A local energy with a node for a linear rotor in an axial field

(a) A linear rotor has H = L² + V with V = −6 cos θ − 2 cos²θ, in units of its rotational constant. E₀ < E₁ < … are its levels with L_z = 1. Bound the excited level E₁.
(b) As in (a), with V = −6 cos θ − 6 cos²θ.
(c) As in (a), with V = −6 cos θ − 10 cos²θ.

Bounds are rounded outwards (lower ones down, upper ones up). Gaps and percentages come from the rounded numbers as printed.

(a) Writing ψ = f(θ) sin θ e^(iϕ) turns H into −∇² + V on f, where ∇²f = f″ + 3f′ cot θ, with weight sin³θ, and V gains the constant 2. With c = cos θ ∈ [−1, 1] and the constant 2 included, V = −2c² − 6c + 2.

Let ξ = P exp(−∫W dθ) have one node in 0 < θ < π. States that vanish at ξ's node form a subspace of codimension one, on which Barta's argument works on each side, so E₁ ≥ inf U with U = Hξ/ξ = V + div W − W² + (2WP′ − ∇²P)/P and div W = W′ + 3W cot θ. W is chosen to cancel the pole, and primes mean d/dθ.

Take P = c − 5/12 and W = (120/119) sin θ. Then
  2WP′ − ∇²P = 240c²/119 + 4c − 240/119 = (240c/119 + 576/119)(c − 5/12)
  V + div W − W² = −13922c²/14161 − 234c/119 + 13922/14161
  U = −13922c²/14161 + 6c/119 + 82466/14161
  U − 19/4 = −13922c²/14161 + 6c/119 + 60805/56644 = (c + 1)(14636/14161 − 13922c/14161) + 19/476 ≥ 0
so E₁ ≥ 19/4 = 4.75.

Upper bound. The eigenvalues of H on any two-dimensional subspace, its Ritz values, lie above E₀ and E₁ in turn. Take φ = 1 and the orthogonal χ = c. Matrix elements are taken as (g, Hh) = ∫(g′h′ + Vgh). Averaging over the normalized measure, ⟨cⁿ⁺²⟩/⟨cⁿ⟩ = (n + 1)/(n + 5) and odd moments vanish, so ⟨c²⟩ = 1/5 and ⟨c⁴⟩ = 3/35. Then
  (φ, Hφ) = ⟨−2c² − 6c + 2⟩ = −2/5 + 2 = 8/5
  (φ, Hχ) = ⟨−2c³ − 6c² + 2c⟩ = −6/5
  (χ, Hχ) = ⟨−2c⁴ − 6c³ + c² + 1⟩ = −6/35 + 1/5 + 1 = 36/35
  ‖χ‖² = ⟨c²⟩ = 1/5
The Ritz values solve (E − 8/5)(E − 36/7) = 36/5, so E₀ ≤ 118/35 − √((62/35)² + 36/5) < 0.16 and E₁ ≤ 118/35 + √((62/35)² + 36/5) < 6.59.

So 4.75 ≤ E₁ ≤ 6.59, a gap of 32% of the spacing E₁ − E₀ (5.67). Numerically (uncertified) E₁ ≈ 5.507. On the same scale the lower bound misses it by 13%, and the upper by 19%.

(b) With c = cos θ ∈ [−1, 1] and the constant 2 included, V = −6c² − 6c + 2.

Take P = c − 2/5 and W = (20/21) sin θ. Then
  2WP′ − ∇²P = 40c²/21 + 4c − 40/21 = (40c/21 + 100/21)(c − 2/5)
  V + div W − W² = −2246c²/441 − 46c/21 + 482/441
  U = −2246c²/441 − 2c/7 + 2582/441
  U − 2/5 = −2246c²/441 − 2c/7 + 12028/2205 = (1 − c)(2246c/441 + 2372/441) + 8/105 ≥ 0
so E₁ ≥ 2/5 = 0.4.

Take P = c − 1/2 and W = (3c/4 + 23/24) sin θ. Then
  2WP′ − ∇²P = 3c³/2 + 23c²/12 + 5c/2 − 23/12 = (3c²/2 + 8c/3 + 23/6)(c − 1/2)
  V + div W − W² = 9c⁴/16 + 23c³/16 − 1091c²/576 − 173c/48 + 191/576
  U = 9c⁴/16 + 23c³/16 − 227c²/576 − 15c/16 + 2399/576
  U − 137/36 = (c − 1/2)²(c + 1)(9c/16 + 23/16) + c²/36 ≥ 0
so E₁ ≥ 137/36 > 3.80.

Upper bound. Take φ = 1 and the orthogonal χ = c. Averaging over the normalized measure, ⟨cⁿ⁺²⟩/⟨cⁿ⟩ = (n + 1)/(n + 5) and odd moments vanish, so ⟨c²⟩ = 1/5 and ⟨c⁴⟩ = 3/35. Then
  (φ, Hφ) = ⟨−6c² − 6c + 2⟩ = −6/5 + 2 = 4/5
  (φ, Hχ) = ⟨−6c³ − 6c² + 2c⟩ = −6/5
  (χ, Hχ) = ⟨−6c⁴ − 6c³ + c² + 1⟩ = −18/35 + 1/5 + 1 = 24/35
  ‖χ‖² = ⟨c²⟩ = 1/5
The Ritz values solve (E − 4/5)(E − 24/7) = 36/5, so E₀ ≤ 74/35 − √((46/35)² + 36/5) < −0.87 and E₁ ≤ 74/35 + √((46/35)² + 36/5) < 5.11.

So 3.80 ≤ E₁ ≤ 5.11, a gap of 22% of the spacing E₁ − E₀ (5.94). Numerically (uncertified) E₁ ≈ 4.259. On the same scale the lower bounds 0.40 and 3.80 miss it by 65% and 7.7%, and the upper by 14%.

(c) With c = cos θ ∈ [−1, 1] and the constant 2 included, V = −10c² − 6c + 2.

Take P = c − 1/2 and W = (8c/3) sin θ. Then
  2WP′ − ∇²P = 16c³/3 − 4c/3 = (16c²/3 + 8c/3)(c − 1/2)
  V + div W − W² = 64c⁴/9 − 34c²/9 − 6c − 2/3
  U = 64c⁴/9 + 14c²/9 − 10c/3 − 2/3
  U + 8/5 = 64c⁴/9 + 14c²/9 − 10c/3 + 14/15 = (64/9)(c² − 1/5)² + (22/5)(c − 25/66)² + 29/1650 ≥ 0
so E₁ ≥ −8/5 = −1.6.

Take P = c − 3/5 and W = (3c/2 + 39/40) sin θ. Then
  2WP′ − ∇²P = 3c³ + 39c²/20 + c − 39/20 = (3c² + 15c/4 + 13/4)(c − 3/5)
  V + div W − W² = 9c⁴/4 + 117c³/40 − 6079c²/1600 − 201c/40 − 721/1600
  U = 9c⁴/4 + 117c³/40 − 1279c²/1600 − 51c/40 + 4479/1600
  U − 19/8 = (9/4)(c² + 13c/20 − 2/5)² + (1/20)(c − 21/20)² + 37/4000 ≥ 0
so E₁ ≥ 19/8 > 2.37.

Upper bound. Take φ = 1 and the orthogonal χ = c. Averaging over the normalized measure, ⟨cⁿ⁺²⟩/⟨cⁿ⟩ = (n + 1)/(n + 5) and odd moments vanish, so ⟨c²⟩ = 1/5 and ⟨c⁴⟩ = 3/35. Then
  (φ, Hφ) = ⟨−10c² − 6c + 2⟩ = −2 + 2 = 0
  (φ, Hχ) = ⟨−10c³ − 6c² + 2c⟩ = −6/5
  (χ, Hχ) = ⟨−10c⁴ − 6c³ + c² + 1⟩ = −6/7 + 1/5 + 1 = 12/35
  ‖χ‖² = ⟨c²⟩ = 1/5
The Ritz values solve E(E − 12/7) = 36/5, so E₀ ≤ 6/7 − √((6/7)² + 36/5) = 6/7 − 18√30/35 < −1.95 and E₁ ≤ 6/7 + √((6/7)² + 36/5) = 6/7 + 18√30/35 < 3.68.

So 2.37 ≤ E₁ ≤ 3.68, a gap of 20% of the spacing E₁ − E₀ (6.49). Numerically (uncertified) E₁ ≈ 3.032. On the same scale the lower bounds −1.60 and 2.37 miss it by 71% and 10%, and the upper by 10%.